Bottom of the lowest band, from local energies, in a simple cubic lattice with space group P2₁3

A particle in the infinite continuum has H = −∇² + V, where

V = −0.2 C₁ − 0.5 C₂
C₁ = sin(x + y) + sin(x − y) + cyclic
C₂ = sin x sin y sin z

Lengths are in units of a/2π and energies of (2πħ/a)²/2m, for a cube of side a. Reciprocal vectors G = (h, j, l) have integer entries, and |G|² = h² + j² + l². Bound the least energy E₀, which is measured from V's mean. “+ cyclic” adds the two images, under x → y → z → x, of all the terms before it in its sum.

Bounds are rounded outwards (lower ones down, upper ones up). Percentages come from the printed numbers.

Term by term V ≥ −(0.2×6 + 0.5×1) = −1.7, and subdividing the cell proves V ≥ v = −0.845. To improve on E₀ ≥ −0.845, write H = (∇ + ∇S)†·(∇ + ∇S) + ε, with S real and periodic. Here ε = V + ∇²S − |∇S|² is the local energy of exp(−S). The first term is nonnegative and annihilates exp(−S), so min ε ≤ E₀ ≤ max ε (Barta).

Build S from C₁ and C₂. Each symmetrized wave C below has −∇²C = tC, so its coefficient in ∇Cᵢ·∇Cⱼ is that in CᵢCⱼ times (tᵢ + tⱼ − t)/2.

wave | t | size at most
C₁ | 2 | 6
C₂ | 3 | 1
C₃ = cos 2x + cos 2y + cos 2z | 4 | 3
C₄ = cos(2x + y) − cos(2x − y) + cyclic | 5 | 6
C₅ = sin 2x cos y sin z + cyclic | 6 | 3
C₆ = cos(2x + 2y) + cos(2x − 2y) + cyclic | 8 | 6
C₇ = cos 2x sin 2y sin z + cyclic | 9 | 3
C₈ = cos 2x cos 2y cos 2z | 12 | 1

C₁² = 3 + 4 C₅ − (1/2) C₆, so |∇C₁|² = 6 − 4 C₅ + C₆
C₁C₂ = −(1/4) C₄ − (1/2) C₇, so ∇C₁·∇C₂ = C₇
C₂² = 1/8 − (1/8) C₃ + (1/16) C₆ − (1/8) C₈, so |∇C₂|² = 3/8 − (1/8) C₃ − (1/16) C₆ + (3/8) C₈

For S = s₁C₁ + s₂C₂, ε has mean −6 s₁² − 0.375 s₂², and its terms include C₁ times −0.2 − 2 s₁ and C₂ times −0.5 − 3 s₂.

The coefficients −0.1 and −1/6 would make ∇²S cancel V. Tuned for a term-by-term estimate, S = −0.1 C₁ − 0.17 C₂ gives
ε = −0.0708375 + 0.01 C₂ + 0.0036125 C₃ + 0.04 C₅ − 0.00819375 C₆ − 0.034 C₇ − 0.0108375 C₈.
The waves add up to at most 0.30284 in size, so E₀ ≥ −0.3737.

Tuned for the true minimum, S = −0.09 C₁ − 0.16 C₂ gives
ε = −0.0582 − 0.02 C₁ − 0.02 C₂ + 0.0032 C₃ + 0.0324 C₅ − 0.0065 C₆ − 0.0288 C₇ − 0.0096 C₈.
At (π/2, π/2, π/2), ε ≈ −0.1172, and subdivision proves −0.1268 ≤ ε ≤ 0.068 everywhere.

Since min ε is concave in S, it can be maximized numerically, and then proved by subdivision. The listed waves join S in order of their terms' sizes in the last ε above. The shortfall is measured from the upper end of −0.06893 ≤ E₀ ≤ −0.06892, which Ritz's method and a Schur complement give in 605 fully symmetric functions (the ground state is positive, so it has that symmetry).

waves in S | rounded coefficients of C₁, C₂ | E₀ ≥ | relative shortfall | time
C₁ and C₂ | −0.090, −0.16 | −0.1242 | 80% | 0.1 s
+ C₅, C₇ | −0.090, −0.16 | −0.1092 | 58% | 0.96 s
+ C₃, C₄, C₆, C₈ | −0.097, −0.17 | −0.0753 | 9.3% | 4.3 s
+ 8 more from the previous row's ε | −0.098, −0.17 | −0.0720 | 4.5% | 0.8 s

The dual of the first row minimizes the energy over densities subject only to the uncertainty relation ⟨−∇²⟩ ≥ ⟨C₁⟩²/⟨6 − 4 C₅ + C₆⟩ and those for other mixtures of C₁ and C₂. These means are uncertified:

mean of | relaxed density | ground state
C₁ | 0.88 | 0.57
C₂ | 0.10 | 0.04
−∇² | 0.10 | 0.066

Second-order perturbation theory gives −0.2²×3/2 − 0.5²×(1/8)/3 ≈ −0.07042, which is provably too low, by about 2.2% of |E₀|.